Weighted clusters for the spin-1 Heisenberg model on a five-coordinated hexagonal net, J = (1, 0.6, 1)

Spins 1 sit on an infinite five-coordinated hexagonal net. Its 3D cell has six sites (A1 to A6), and A5(−1,−1,0) is A5 shifted by (−1,−1,0) cells. Each cell's 15 bonds form three symmetry classes:
class 1, J₁ = 1: A1–A3, A2–A6, A4–A5 (making dimers)
class 2, J₂ = 0.6: A1–A2, A1–A5(−1,−1,0), A2–A4(0,−1,−1), A3–A4, A3–A6(−1,0,0), A5–A6(0,0,1) (making chains)
class 3, J₃ = 1: A1–A2(0,0,1), A1–A5(−1,−1,−1), A2–A4(0,−1,0), A3–A4(0,0,−1), A3–A6(−1,0,1), A5–A6 (making chains)
H = Σ J Sᵢ·Sⱼ counts each bond once, with ħ = 1. Bound the ground-state energy per site, e.

Bounds are rounded outwards (lower ones down, upper ones up), and a tiny safety margin can shift even round values. Gaps and percentages come from the printed numbers.

Let c₁, c₂, c₃ be the means of ⟨S·S⟩ over each class. Then e = 0.5 c₁ + 0.6 c₂ + c₃. Adding angular momenta shows c₁ + c₂ + 2c₃ ≥ −5 on a four-arm star (A1, A2, A3, A2(0,0,1), A5(−1,−1,−1)) and c₁ + 2c₂ + 2c₃ ≥ −6 on a five-arm star (A1, A2, A3, A2(0,0,1), A5(−1,−1,0), A5(−1,−1,−1)). Multiplying by 0.4 and 0.1 and summing gives e ≥ −2.6000.

Any state bounds e from above. These repeat a unit along the given cell vectors, perhaps with commuting or disjoint gates on top, so that interval arithmetic can evaluate them on the infinite lattice.
optimized unit | repeated by | e ≤
six unentangled spins | (1,0,0) (0,1,0) (0,0,1) | −2.1 + 10⁻⁶
six spins with 15 commuting gates exp(−iθSᶻSᶻ), one a bond, in local axes | (1,0,0) (0,1,0) (0,0,1) | −2.3339
two 9-site clusters | (1,0,0) (0,1,0) (0,0,3) | −2.2221
two 9-site clusters joined by four 3-site and three 2-site gates | (1,0,0) (0,1,0) (0,0,3) | −2.3038

For Anderson's cluster bound, spread one cell's total couplings, 3 for c₁, 3.6 for c₂ and 6 for c₃, over the matching terms in a cluster, to make an operator W. Averaged over its symmetry copies, ⟨W⟩ = 6e in the ground state, so e ≥ λ/6 for its lowest eigenvalue λ. The weights can be tuned, and other terms added with weights that cancel over equivalent places, since neither changes that average. These are four of 28 clusters tried with tuned weights, each the best trade-off of bound and simplicity in its size range, except III, picked as a weaker contrast:
I, A1 with four of its five neighbours and two further sites: A1, A2, A5(−1,−1,0), A2(0,0,1), A5(−1,−1,−1), A6(0,0,1), A4(−1,−1,−1)
II, A1 with its five neighbours and two further sites: A1, A3, A2, A5(−1,−1,0), A2(0,0,1), A5(−1,−1,−1), A6(0,0,1), A4(−1,−1,−1)
III, a hexagon with two of its 16 neighbours: A1, A2, A6, A5, A6(0,0,1), A2(0,0,1), A3(1,0,0), A4(0,−1,0)
IV, A1 with its five neighbours and four further sites: A1, A3, A2, A5(−1,−1,0), A2(0,0,1), A5(−1,−1,−1), A4(0,−1,0), A6(−1,−1,0), A1(0,0,1), A1(0,0,−1)

The table has certified lower bounds on e, with the number of free weights in brackets. The gap is from a row's best bound to the best trial state's energy, relative to that energy's magnitude, 2.3339.
cluster | sites | bonds by class | equal weights | tuned weights | added pair terms | added four-site terms | gap | seconds
I | 7 | 2+2+2 | −2.7432 | none free | none free | none free | 18% | <0.1
II | 8 | 3+2+2 | −2.6166 | −2.5408 (1) | −2.5389 (4) | none free | 8.8% | 0.6
III | 8 | 2+4+4 | −2.8017 | none free | none free | none free | 20% | 0.1
IV | 10 | 1+6+6 | −2.8061 | −2.5380 (4) | −2.5357 (18) | not run | 8.6% | 33
On IV, tuned weights close 57% of the gap from −2.8061 and added pair terms 0.49%. The 7 sites of I beat the 8 of III by 0.0585.

Number the sites of II from 1 to 8. Each row's terms share its weight evenly.
for | terms | equal weight | mean in a ground state of that W | tuned weight
c₁ | 1–2 | 1 | −0.969 | 2.8
c₁ | 5–7, 6–8 | 2 | −1.490 | 0.2
c₂ | 1–3, 1–4 | 3.6 | −1.149 | 3.6
c₃ | 1–5, 1–6 | 6 | −1.269 | 6
Equal weights let c₁ be −1.490 on 5–7 but −0.969 on the equivalent 1–2. Tuning gives these two terms the weights 0.10 and 2.8, and both means become −1.239 in a mixture of the tuned W's lowest states. For total Sᶻ = 0, 1, 2, 3, 4, W's lowest levels are −15.2451, −15.2451, −15.2451, −15.1748, −15.0803, and no other sector goes below the least of them. With these rounded weights, interval Cholesky factorization proves W ≥ −15.2451, so e ≥ −2.5409. The table's −2.5408 comes from a separate certificate, with the weights tuned to seven decimals.

That optimum still tells apart operators that the lattice makes equivalent. Added terms equalize the set below, the best of up to four tried, using one of the three further free weights.
added terms | mean beforehand | weight
S·S on 1–7, 1–8 | 0.990 | −2
S·S on 2–5, 2–6 | 0.998 | 2
The four earlier weights are now 2.9, 0.1, 3.6, 6. With this rounding, W ≥ −15.2335, so e ≥ −2.5390, a gain of 0.0019. The table's −2.5389 comes from a separate certificate, with all four free weights tuned to seven decimals.

The best lower bound is the table's entry for IV with added pair terms, whose certificate isn't printed. So −2.5357 ≤ e ≤ −2.3339, which is 0.2339 to 0.4357 below the unentangled state's −2.1. Quantum Monte Carlo on 960 sites at temperature 1/20 gives an uncertified −2.3666 ± 0.0006, 84% of the way from the lower bound to the upper.
uncertified mean | optimum of cluster IV | best trial state | difference × coefficient in e
c₁ | −1.2387 | −1.1439 | 0.0474
c₂ | −1.1140 | −1.0302 | 0.0503
c₃ | −1.2479 | −1.1439 | 0.1040
The last column adds up to 0.2017, which differs from cluster IV's gap of 0.2018 owing to rounding.

Retuning cluster II, without added terms, at other values of J₂ gives these bounds, beside its uncertified means:
J₂ | e ≥ | c₁ | c₂ | c₃
0 | −2.0001 | −1.33 | 0.0001 | −1.33
0.2 | −2.1459 | −1.27 | −0.86 | −1.34
0.4 | −2.3323 | −1.26 | −0.99 | −1.31
0.8 | −2.7648 | −1.22 | −1.15 | −1.23
1 | −3.0001 | −1.20 | −1.20 | −1.20
1.4 | −3.4962 | −1.14 | −1.28 | −1.14
Used as a trial state at another J₂, the original ground state has energy e + (c₂)(J₂ − 0.6), which can't be below that row's bound. Since e ≤ −2.3339, J₂ = 1.4 gives c₂ ≥ (−3.4962 + 2.3339)/0.8 ≥ −1.453 and J₂ = 0 gives c₂ ≤ (−2.0001 + 2.3339)/(−0.6) ≤ −0.556.